A ground-state bootstrap for a spin-½ chain with XXZ, ZXX and ZXZ terms

Each site n ∈ ℤ has a spin ½, with Pauli matrices Xₙ, Yₙ, Zₙ, and

H = Σₙ [−XₙXₙ₊₁Zₙ₊₂ − ZₙXₙ₊₁Xₙ₊₂ + 0.5 ZₙXₙ₊₁Zₙ₊₂].

Without a trial state, bound ⟨XₙXₙ₊₁Zₙ₊₂⟩ and the energy per site, e, in every translation-invariant ground state.

Bounds are rounded outwards (lower ones down, upper ones up). Widths and percentages come from the printed bounds.

A ground state is stationary and no local operator A can lower its energy, so ⟨[H, A]⟩ = 0 and ⟨A†[H, A]⟩ ≥ 0. Here

[H, Xₙ] = 2i(−Xₙ₋₂Xₙ₋₁Yₙ + 0.5Zₙ₋₂Xₙ₋₁Yₙ − YₙXₙ₊₁Xₙ₊₂ + 0.5YₙXₙ₊₁Zₙ₊₂),
[H, Yₙ] = 2i(Xₙ₋₂Xₙ₋₁Xₙ − 0.5Zₙ₋₂Xₙ₋₁Xₙ − Zₙ₋₂Xₙ₋₁Zₙ − Xₙ₋₁ZₙZₙ₊₁ − Zₙ₋₁ZₙXₙ₊₁ + 0.5Zₙ₋₁ZₙZₙ₊₁ + XₙXₙ₊₁Xₙ₊₂ − 0.5XₙXₙ₊₁Zₙ₊₂ − ZₙXₙ₊₁Zₙ₊₂),
[H, Zₙ] = 2i(Zₙ₋₂Xₙ₋₁Yₙ + Xₙ₋₁YₙZₙ₊₁ + Zₙ₋₁YₙXₙ₊₁ − 0.5Zₙ₋₁YₙZₙ₊₁ + YₙXₙ₊₁Zₙ₊₂).

A semidefinite program over locally translation-invariant density matrices on three spins gives only ⟨XₙXₙ₊₁Zₙ₊₂⟩ ≥ −1. Each line adds one equation, or the real part of one inequality, rescaled and with its strings translated to the origin. It was picked for its gain and brevity, from up to 12 violated ones tried at that step. Its value at the previous optimum and the program's new bound follow. Any last steps that gained almost nothing are left out.
- A = X₁Z₂: ⟨6X₁X₂Z₃ + 2Z₁X₂X₃ − Z₁X₂Z₃⟩ ≥ 0 (was −6.00), and now ⟨XₙXₙ₊₁Zₙ₊₂⟩ ≥ −0.373.
- A = X₁X₂ − 3X₁Z₂: ⟨12X₁X₂X₃ + 55X₁X₂Z₃ + 6X₁Z₂Z₃ + 19Z₁X₂X₃ − Z₁X₂Z₃ − 6Z₁Z₂X₃ + 3Z₁Z₂Z₃⟩ ≥ 0 (was −5.29), and now ⟨XₙXₙ₊₁Zₙ₊₂⟩ ≥ −0.365.
- A = Y₁: ⟨4X₁X₂X₃ − X₁X₂Z₃ − 2X₁Z₂Z₃ − Z₁X₂X₃ − 4Z₁X₂Z₃ − 2Z₁Z₂X₃ + Z₁Z₂Z₃⟩ = 0 (was 0.37), and now ⟨XₙXₙ₊₁Zₙ₊₂⟩ ≥ −0.360.

Starting afresh from ⟨XₙXₙ₊₁Zₙ₊₂⟩ ≤ 1:
- A = Y₁: ⟨4X₁X₂X₃ − X₁X₂Z₃ − 2X₁Z₂Z₃ − Z₁X₂X₃ − 4Z₁X₂Z₃ − 2Z₁Z₂X₃ + Z₁Z₂Z₃⟩ = 0 (was −1.00), and still ⟨XₙXₙ₊₁Zₙ₊₂⟩ ≤ 1.
- A = Z₁X₂: ⟨2X₁X₂Z₃ + 6Z₁X₂X₃ − Z₁X₂Z₃⟩ ≥ 0 (was −4.00), and now ⟨XₙXₙ₊₁Zₙ₊₂⟩ ≤ 0.993.

Starting afresh from e ≤ 2.062:
- A = Z₁Z₂: ⟨2X₁X₂Z₃ + 2Z₁X₂X₃ − Z₁X₂Z₃⟩ ≥ 0 (was −4.12), and now e ≤ 0.001.

The state may be averaged over complex conjugation and over the Pauli strings that commute with H, which settles many equations. With the remaining ones that fit the window (for single strings A within it), and the inequalities of all A on k adjacent spins, the bounds are as follows. Widths are those of e, relative to the estimate |e| ≈ 1.16676 from the trial state below.

spins | k | equations | ⟨XₙXₙ₊₁Zₙ₊₂⟩ | e | width / |e| | time
3 | 2 | 1 | −0.333 to 0.993 | −2.062 to 0.001 | 177% | 0.07 s
4 | 2 | 1 | −0.240 to 0.703 | −1.461 to 0.001 | 125% | 0.06 s
5 | 3 | 2 | 0.161 to 0.574 | −1.259 to −0.518 | 64% | 0.2 s
6 | 4 | 28 | 0.300 to 0.565 | −1.259 to −0.779 | 41% | 4 s

A matrix-product state of bond dimension 32 has ⟨XₙXₙ₊₁Zₙ₊₂⟩ = 0.4520 and proves e ≤ −1.16676. On six spins:

conditions | ⟨XₙXₙ₊₁Zₙ₊₂⟩
equations only | −0.572 to 0.572
equations, k = 1 | −0.550 to 0.572
equations, k = 2 | −0.199 to 0.572
equations, k = 3 | 0.177 to 0.572
equations, k = 4 | 0.300 to 0.565
e ≤ −1.16676 only | 0.405 to 0.578
equations, k = 4, e ≤ −1.16676 | 0.433 to 0.557

The interval from commutators, of width 0.265, is 1.5 times wider than the one from the trial energy, of width 0.173. On six spins positivity alone gives e ≥ −1.259, and commutators add nothing to these digits. Without a trial state, the best bounds are 0.300 ≤ ⟨XₙXₙ₊₁Zₙ₊₂⟩ ≤ 0.565 and −1.259 ≤ e ≤ −0.779. They come from the first table's row for six spins. The programs' certificates are not printed.